A one-dimensional complex A₃B with contact forces

The real line holds three bosons A of mass 2 and charge −1 and one particle B of mass 9 and charge 2. H = Σpᵢ²/2mᵢ + Σgᵢⱼδ(xᵢ − xⱼ) over six pairs (ħ = 1), with the charges' products g(AA) = 1 and g(AB) = −2. Is A₃B stable, and where is the bottom E of its spectrum?

Decimal bounds, including those on the margin of stability, are rounded outwards (lower ones down, upper ones up). Percentages come from the printed bounds.

A pair of reduced mass μ has the cusp exp(−κ|x|), with κ = −μg: κ(AA) = −1 × 1 = −1 and κ(AB) = 2 × 18/11 = 36/11. So AB is bound at −½ × 36/11 × 2 = −36/11.

Hall–Post: the internal kinetic energy is the sum of the pairs' relative ones with weights (mᵢ + mⱼ)/15, and each weight divides that pair's energy. Dropping the AA repulsion leaves E ≥ −3 × (36/11)/(11/15) = −1620/121 ≥ −13.3885.

Barta: E is at least the least Hψ/ψ of any positive ψ. The product ψ of the six cusps cancels every δ, and decays in each gap at the rate a = Σκ of the pairs spanning it. With vᵢ = −∂ᵢ ln ψ/mᵢ, the two orderings up to reflection have
ordering | a | v | Hψ/ψ = −Σ½mv² | probability
AAAB | 14/11, 50/11, 108/11 | −7/11, −18/11, −29/11, 12/11 | −49/121 − 324/121 − 841/121 − 648/121 = −1862/121 | 7/61
AABA | 14/11, 50/11, 14/11 | −7/11, −18/11, 4/11, 7/11 | −49/121 − 324/121 − 72/121 − 49/121 = −494/121 | 54/61
The least value, in AAAB, proves E ≥ −1862/121 ≥ −15.3885. The probabilities go as 1/Πa, and averaging gives E ≤ −3610/671 ≤ −5.3800.

The v need not be a gradient. Squaring ∂ᵢ + mᵢvᵢ proves E ≥ −max Σ½mv² whenever the separation speeds of two neighbours, before and after their exchange, add up to at least −2g: −2 for AA and 4 for AB. The optimum rounds to this, with v reversed and negated in mirror images.
ordering | v | Σ½mv²
AAAB | 0, −0.95, −1.95, 0.65 | 6.60625
AABA | −0.79, −1.79, 0.21, 1.61 | 6.61875
In AABA, for instance, AA has 2 × (−1) = −2, AB has 2 + 2 = 4 with ABAA and BA has 1.4 + 2.6 = 4 with AAAB. Hence E ≥ −6.61875.

For an upper bound, let the rate in a gap depend freely on the two groups that it separates: a = 2 for A–A₂B, 8.5 for B–A₃ and 5 for A₂–AB.
ordering | probability | v | Σ½mv² | contacts Σga
AAAB | 0.1905 | −1, −1.5, −1.75, 17/18 | 10.33 | 2 + 5 − 17 = −10
AABA | 0.8095 | −1, −1.5, 1/3, 1 | 4.750 | 2 − 10 − 4 = −12
The unrounded entries give E ≤ −5.8068, and sums of 3, 8 and 24 such functions, with identical particles told apart and then symmetrized, give −5.9678, −6.0236 and −6.0449 (1.5 s).

Against E ≤ −6.0449, relative gaps are 121% for Hall–Post, 155% for Barta and 9.4% for the unrounded v, whose bound is −6.6143 (9 ms). Dropping the AA repulsion lowers that to −9.972. Uncertified, the optimum's multipliers (and the trial state) give probability 0.643 (0.758) to AABA and 0.357 (0.242) to AAAB, while ⟨δ⟩ is 0.56 (0.89) for AA and 2.49 (2.46) for AB.

The same bound on the fragments gives thresholds of at least −5.3295 for A + A₂B, −36/11 for A₂ + AB and 0 for B + A₃. So A₃B is stable, by at least 0.7154, or about 12% of |E|.